Proving the ground-state spin of a dimer of edge-sharing t₂g ions with five electrons as the crystal field varies

The cluster has six orbitals and five electrons, with model parameters in eV:
- ion A: orbitals xz, yz and xy at ε = 0; U = 2.5, J = 0.5
- ion B: orbitals xz, yz and xy at ε = −0.5; U = 2.5, J = 0.5
Each atom has Σ εᵢnᵢ + U Σ nᵢ↑nᵢ↓, plus Kanamori's (U − 5J/2)nᵢnⱼ − 2J Sᵢ·Sⱼ + J(c†ᵢ↑c†ᵢ↓cⱼ↓cⱼ↑ + h.c.) for each pair of its orbitals. The hopping −t Σσ (c†ᵢσ cⱼσ + h.c.) has t = 0.8 for A(xy)–B(xy); t = −0.2 for A(xz)–B(yz) and A(yz)–B(xz).

Let H(λ) be this Hamiltonian with λ eV added to the levels of A(xy) and B(xy). E(S) is the finite model's lowest energy with five electrons and total spin S. Which spin is lowest at each point of 0 ≤ λ ≤ 4?

Lower bounds are rounded down, intervals where the spin is proved are rounded inwards, and those that contain a crossing outwards. Percentages come from the printed intervals.

Values on a grid prove nothing in between, but each E is a minimum of functions linear in λ, and so is concave. It therefore lies above the chord through any two lower bounds, between their points, and below the straight line ⟨H(λ)⟩ of any one trial state, whose slope is that state's occupation of the raised orbitals. The lower bounds below come from verified Cholesky factorizations (the numbers of multiplets are 210 for S = 1/2 and six for S = 5/2; 0.2 s in all), and the lines from the lowest state at each point, rounded upwards.

λ | E(1/2) ≥ | line above E(1/2) | E(5/2) ≥ | line above E(5/2) | other spins ≥
0 | 1.8984 | 1.8985 + 1.9947λ | 1.9118 | 1.9119 + 1.0001λ | 1.9807
0.1 | 2.0978 | 1.8986 + 1.9938λ | 2.0118 | 1.9119 + 1.0001λ | 2.0807
2 | 4.0737 | 2.0734 + 1.0002λ | 3.9118 | 1.9119 + 1.0001λ | 3.9812
2.4 | 4.3544 | 4.2929 + 0.0257λ | 4.3118 | 1.9119 + 1.0001λ | 4.3761
2.5 | 4.3569 | 4.2989 + 0.0233λ | 4.4118 | 1.9119 + 1.0001λ | 4.3784
3 | 4.3662 | 4.3206 + 0.0153λ | 4.9118 | 1.9119 + 1.0001λ | 4.3876
4 | 4.3774 | 4.3448 + 0.0082λ | 5.9118 | 1.9119 + 1.0001λ | 4.3985

The lines above E(1/2) from λ = 3 and 4 meet at λ ≈ 3.40845, at a height of 4.3727. The nearest rival chord, under the other spins, is at 4.3921 there and clears both ends too, so S = 1/2 on that whole interval. Between λ = 0 and 0.1, the chord under E(5/2) minus the line 1.8985 + 1.9947λ above E(1/2) goes from 0.0133 to −0.08617, which gives S = 1/2 from 0 up to 0.01337. Between λ = 0.1 and 0, the chord under E(1/2) minus the line 1.9119 + 1.0001λ above E(5/2) goes from 0.08589 to −0.0135, which gives S = 5/2 from 0.1 down to 0.01359. The points were chosen one at a time, each near the middle of a long stretch that was still open. Using every interval's chords and the lines from its two ends, they decide this much:

point added | proved | share of the range left open
0 and 4 | S = 1/2 on (0, 0.01) and (3.97, 4) | 99%
2 | S = 1/2 on (0, 0.01) and (3.9, 4); S = 5/2 on (0.16, 2.08) | 49%
3 | S = 1/2 on (0, 0.01) and (2.95, 4); S = 5/2 on (0.16, 2.11) | 25%
2.5 | S = 1/2 on (0, 0.01) and (2.48, 4); S = 5/2 on (0.16, 2.33) | 7.5%
0.1 | S = 1/2 on (0, 0.01) and (2.48, 4); S = 5/2 on (0.02, 2.33) | 4.0%
2.4 | S = 1/2 on (0, 0.01337) and (2.44391, 4); S = 5/2 on (0.01359, 2.44333) | 0.020%

The doublet and the sextet cross somewhere in 0.01337 ≤ λ ≤ 0.01359. At λ = 0 their lines' slopes are 1.9947 and 1.0001, so raising λ favours the sextet. The sextet and the doublet cross somewhere in 2.44333 ≤ λ ≤ 2.44391. At λ = 2.4 their lines' slopes are 1.0001 and 0.0257, so raising λ favours the doublet.